Delsarte–Yudin bounds for 58 pure states on ℂP² with the Yukawa repulsion exp(−6r)/r

N = 58 pure states of a system with 3 levels act as classical particles. Unit vectors x and y have the distance r = √(1 − |⟨x,y⟩|²). The energy E sums exp(−6r)/r over all 1653 pairs, and E₀ is its minimum.

Bounds are rounded outwards (lower ones down, upper ones up). Gaps come from the printed bounds.

Write exp(−6r)/r as f(t), with t = |⟨x,y⟩|². The zonal polynomials of ℂP² are P₁ = (3t − 1)/2, P₂ = (10t² − 8t + 1)/3, P₃ = (35t³ − 45t² + 15t − 1)/4, P₄ = (126t⁴ − 224t³ + 126t² − 24t + 1)/5, P₅ = (462t⁵ − 1050t⁴ + 840t³ − 280t² + 35t − 1)/6, … By the addition theorem, each structure factor S_k = 1 + (1/29) Σ_pairs P_k(t) is a sum of squares. For h = Σ c_k P_k,
E = 1682 c₀ − 29 h(1) + Σ_pairs (f − h) + 29 Σ_(k≥1) c_k S_k,
so E₀ ≥ 1682 c₀ − 29 h(1) if h ≤ f and c₁, c₂, … ≥ 0.

Where should h touch f? The uniform moments are ⟨t^j⟩ = 1/3, 1/6, 1/10, 1/15, 1/21, … If S₁ to S_m vanished, a particle's 57 partners would have Σ t^j = 58⟨t^j⟩ − 1 = 55/3, 26/3, 24/5, 43/15, 37/21, … up to j = m. Rule m, the Gauss or Radau quadrature for these sums, puts w partners at each root t of a polynomial. As f's derivatives are nonnegative, its Hermite interpolant there is an h ≤ f. Each has c_k ≥ 0, and proves E₀ ≥ 29 Σ w f. The last column is the rule's own 1 + Σ w P_(m+1)(t), which no real configuration can make negative. All entries are calculated from the unrounded t and w.
m | polynomial | t (w) | f(t) | lower bound | S_(m+1)
1 | 171t − 55 | 0.322 (57) | 0.008671 | 14.3 | −9.2
2 | t(55t − 26) | 0 (18.22), 0.473 (38.78) | 0.002479, 0.01765 | 21.16 | −6.2
3 | 245t² − 178t + 20 | 0.139 (33.79), 0.588 (23.21) | 0.004116, 0.03304 | 26.27 | −2.2
4 | t(100t² − 85t + 14) | 0 (7.6), 0.223 (31.31), 0.627 (18.09) | 0.002479, 0.005737, 0.04183 | 27.705 | 0.21
At m = 5, 385t³ − 315t² + 45t + 1 has a root outside (0, 1). Rule 4 has S₆ = 4.8, S₇ = −1.3, S₈ = 0.73, S₉ = 1.0, S₁₀ = 1.6.

For an explicit h of degree 4, round the nodes to 0, 0.22, 0.22, 0.63, 0.63 (doubled where h is tangent). Calculated unrounded and shown to 6 decimals, f's divided differences are
order 0: 0.002479, 0.005657, 0.005657, 0.042744, 0.042744
order 1: 0.014447, 0.022843, 0.090455, 0.268573
order 2: 0.038161, 0.164908, 0.434434
order 3: 0.201185, 0.657381
order 4: 0.724121
h = 0.002479 + 0.014447t + 0.038161t(t − 0.22) + 0.201185t(t − 0.22)² + 0.724121t(t − 0.22)²(t − 0.63)
= 0.002479 − 0.006291t + 0.185414t² − 0.573625t³ + 0.724121t⁴
= 0.022196 + 0.085928 P₁ + 0.113673 P₂ + 0.081566 P₃ + 0.028735 P₄.
Here f − h = t(t − 0.22)²(t − 0.63)² f⁽⁵⁾(ξ)/120 ≥ 0, h(1) = 0.332098 and E₀ ≥ 27.70.

Rule 4 violates S₇ ≥ 0. Linear programs go further, with h ≤ f proved in interval arithmetic.
degree | k > 4 held at S_k ≈ 0 | nearest shells t (w) with w ≥ 0.01, uncertified | lower bound | next S_k ≤ −0.002 (k ≤ 18) | seconds
7 | 7 | 0.021 (9.82), 0.238 (29.54), 0.63 (17.64) | 27.783 | S₈ = −0.51 | 0.04
8 | 7, 8 | 0.087 (7.6), 0.251 (26.67), 0.631 (17.38) | 27.818 | – | 0.04

The best of 1000 numerical descents has, numerically, 58 inequivalent sites, with t from 5×10⁻⁵ to 0.706. Its verified energy gives 27.818 ≤ E₀ ≤ 28.232. Relative to the upper bound, the gap is 49% at degree 1, 25% at 2, 6.9% at 3, 1.9% at 4, 1.6% at 7 and 1.5% at 8.

Of the remaining gap of 0.414, Σ (f − h) supplies 60.2% (all shares are uncertified, and from unrounded values). Here the trial's pairs are assigned to the relaxed optimum's nearest shell in t:
r | partners, relaxed | partners, trial | share of gap
0.607 | 17.4 | 17.17 | 47.9%
0.865 | 26.7 | 24.17 | 11.2%
0.955 | 7.60 | 9.83 | 0.6%
1.000 | 5.35 | 5.83 | 0.5%
The S_k supply 39.8%. Forbidding P_k at degree 8 adds the last column to the relative gap. A 0 means zero within the solvers' tolerance.
k | c_k | relaxed S_k | trial S_k | share of gap | loss
1 | 0.0849 | 0 | 0.00028 | 0.2% | 78%
2 | 0.111 | 0 | 0.0015 | 1.2% | 42%
3 | 0.0786 | 0 | 0.0063 | 3.5% | 22%
4 | 0.0274 | 0 | 0.041 | 8.0% | 4.3%
5 | 0 | 0.55 | 1.0 | 0% | 0
6 | 0 | 3.8 | 2.7 | 0% | 0
7 | 0.00484 | 0 | 0.49 | 16.7% | 0.40%
8 | 0.00285 | 0 | 0.51 | 10.2% | 0.12%

No slack term can exceed the gap, so a ground state has every r ≥ 0.28 (by interval bounds on the last f − h; the trial's least is 0.542) and S₁ ≤ 0.414/(29c₁) ≤ 0.17.